A one-dimensional cluster A₃BC with contact forces

The real line holds three bosons A of mass 1, one particle B of mass 1 and one particle C of mass 1. H = Σpᵢ²/2mᵢ + Σgᵢⱼδ(xᵢ − xⱼ) over ten pairs (ħ = 1), where g(AA) = −1, g(AB) = −4, g(AC) = −1 and g(BC) = 1. Is A₃BC stable, and where is the bottom E of its spectrum?

Decimal bounds, including those on the margin of stability, are rounded outwards (lower ones down, upper ones up). Percentages come from the printed bounds.

A pair of reduced mass μ has the cusp exp(−κ|x|), with κ = −μg: κ(AA) = 1 × 1/2 = 1/2, κ(AB) = 4 × 1/2 = 2, κ(AC) = 1 × 1/2 = 1/2 and κ(BC) = −1 × 1/2 = −1/2. So A₂ is bound at −½ × 1/2 × 1 = −1/4, AB is bound at −½ × 2 × 4 = −4 and AC is bound at −½ × 1/2 × 1 = −1/4.

Hall–Post: the internal kinetic energy is the sum of the pairs' relative ones with weights (mᵢ + mⱼ)/5, and each weight divides that pair's energy. Dropping the BC repulsion leaves E ≥ −3 × (1/4)/(2/5) − 3 × 4/(2/5) − 3 × (1/4)/(2/5) = −135/4 = −33.7500.

Barta: E is at least the least Hψ/ψ of any positive ψ. The product ψ of the ten cusps cancels every δ, and decays in each gap at the rate a = Σκ of the pairs spanning it. With vᵢ = −∂ᵢ ln ψ/mᵢ, the ten orderings up to reflection have
ordering | a | v | Hψ/ψ = −Σ½mv² | probability
AAABC | 7/2, 6, 15/2, 1 | −7/2, −5/2, −3/2, 13/2, 1 | −32 | 0.0995
AAACB | 7/2, 6, 15/2, 11/2 | −7/2, −5/2, −3/2, 2, 11/2 | −55/2 | 0.0181
AABAC | 7/2, 6, 7/2, 1 | −7/2, −5/2, 5/2, 5/2, 1 | −16 | 0.2133
AABCA | 7/2, 6, 7/2, 7/2 | −7/2, −5/2, 5/2, 0, 7/2 | −37/2 | 0.0609
AACAB | 7/2, 6, 5, 11/2 | −7/2, −5/2, 1, −1/2, 11/2 | −25 | 0.0271
AACBA | 7/2, 6, 5, 7/2 | −7/2, −5/2, 1, 3/2, 7/2 | −17 | 0.0427
ABAAC | 7/2, 5, 7/2, 1 | −7/2, −3/2, 3/2, 5/2, 1 | −12 | 0.2559
ABACA | 7/2, 5, 7/2, 7/2 | −7/2, −3/2, 3/2, 0, 7/2 | −29/2 | 0.0731
ACAAB | 7/2, 7/2, 5, 11/2 | −7/2, 0, −3/2, −1/2, 11/2 | −45/2 | 0.0465
BAAAC | 11/2, 5, 7/2, 1 | −11/2, 1/2, 3/2, 5/2, 1 | −20 | 0.1629
The least value, in AAABC, proves E ≥ −32. The probabilities go as 1/Πa, and averaging with their unrounded values gives E ≤ −48907/2708 ≤ −18.0601.

The v need not be a gradient. Squaring ∂ᵢ + mᵢvᵢ proves E ≥ −max Σ½mv² whenever the separation speeds of two neighbours, before and after their exchange, add up to at least −2g: 2 for AA, 8 for AB, 2 for AC and −2 for BC. The optimum rounds to this, with v reversed and negated in mirror images.
ordering | v | Σ½mv²
AAABC | −2.91, −1.91, −0.91, 4.92, 0.79 | 18.8874
AAACB | −3.11, −2.11, −1.11, 2.1, 4.23 | 18.8296
AABAC | −3.7, −2.7, 1.35, 3.52, 1.55 | 18.7977
AABCA | −3.46, −2.46, 2.28, −0.16, 3.81 | 18.88165
AACAB | −3.11, −2.11, 0.82, −0.39, 4.77 | 18.8508
AACBA | −3.54, −2.54, 0.79, 1.23, 4.07 | 18.84255
ABAAC | −4.37, −2.03, 1.92, 2.92, 1.54 | 18.9011
ABACA | −4.27, −1.56, 1.7, 0.37, 3.75 | 18.87795
ACAAB | −3.24, −0.31, −1.24, −0.24, 5.05 | 18.8457
BAAAC | −5.34, 0.32, 1.32, 2.32, 1.39 | 18.83745
In ABAAC, for instance, AB has 2.34 + 5.66 = 8 with BAAAC, BA has 3.95 + 4.05 = 8 with AABAC, AA has 2 × 1 = 2 and AC has −1.38 + 3.38 = 2 with ABACA. Hence E ≥ −18.9011.

For an upper bound, let the rate in a gap depend freely on the two groups that it separates: a = 3.7 for A–A₂BC, 5.4 for B–A₃C, 1.3 for C–A₃B, 6 for A₂–ABC, 5.5 for AB–A₂C, 4.1 for AC–A₂B and 6.7 for BC–A₃.
ordering | probability | v | Σ½mv² | contacts Σga
AAABC | 0.1215 | −3.7, −2.3, −0.7, 5.4, 1.3 | 25.16 | −3.7 − 6 − 26.8 + 1.3 = −35.2
AAACB | 0.0293 | −3.7, −2.3, −0.7, 1.3, 5.4 | 25.16 | −3.7 − 6 − 6.7 + 5.4 = −11
AABAC | 0.1986 | −3.7, −2.3, 1.9, 2.8, 1.3 | 16.06 | −3.7 − 24 − 16.4 − 1.3 = −45.4
AABCA | 0.0698 | −3.7, −2.3, 1.9, 0.4, 3.7 | 18.22 | −3.7 − 24 + 4.1 − 3.7 = −27.3
AACAB | 0.0356 | −3.7, −2.3, 0.5, 0.1, 5.4 | 24.20 | −3.7 − 6 − 5.5 − 21.6 = −36.8
AACBA | 0.0520 | −3.7, −2.3, 0.5, 1.8, 3.7 | 18.08 | −3.7 − 6 + 5.5 − 14.8 = −19
ABAAC | 0.2166 | −3.7, −1.8, 1.4, 2.8, 1.3 | 14.21 | −14.8 − 22 − 4.1 − 1.3 = −42.2
ABACA | 0.0761 | −3.7, −1.8, 1.4, 0.4, 3.7 | 16.37 | −14.8 − 22 − 4.1 − 3.7 = −44.6
ACAAB | 0.0521 | −3.7, −0.4, −1.4, 0.1, 5.4 | 22.49 | −3.7 − 4.1 − 5.5 − 21.6 = −34.9
BAAAC | 0.1484 | −5.4, −0.1, 1.4, 2.8, 1.3 | 20.33 | −21.6 − 5.5 − 4.1 − 1.3 = −32.5
The unrounded entries give E ≤ −18.4264, and sums of 3, 8 and 24 such functions, with identical particles told apart and then symmetrized, give −18.4867, −18.5492 and −18.5845 (3.7 s).

Against E ≤ −18.5845, relative gaps are 82% for Hall–Post, 72% for Barta and 1.5% for the unrounded v, whose bound is −18.8571 (30 ms). Dropping the BC repulsion lowers that to −19.832. Uncertified, the optimum's multipliers (and the trial state) give probability 0.180 (0.202) to ABAAC, 0.179 (0.196) to AABAC and 0.147 (0.143) to BAAAC, the trial state's three likeliest orderings, while ⟨δ⟩ is 1.70 (1.76) for AA, 2.54 (2.48) for AB, 0.99 (0.99) for AC and 0.78 (0.86) for BC.

The same bound on the fragments gives thresholds of at least −17.6667 for C + A₃B, at least −10.2722 for A + A₂BC, at least −10.0886 for AC + A₂B, −5 for AB + A₂C, at least −4.2863 for A₂ + ABC, −5/2 for B + A₃C and −1 for BC + A₃. So A₃BC is stable, by at least 0.9178, or about 4.9% of |E|.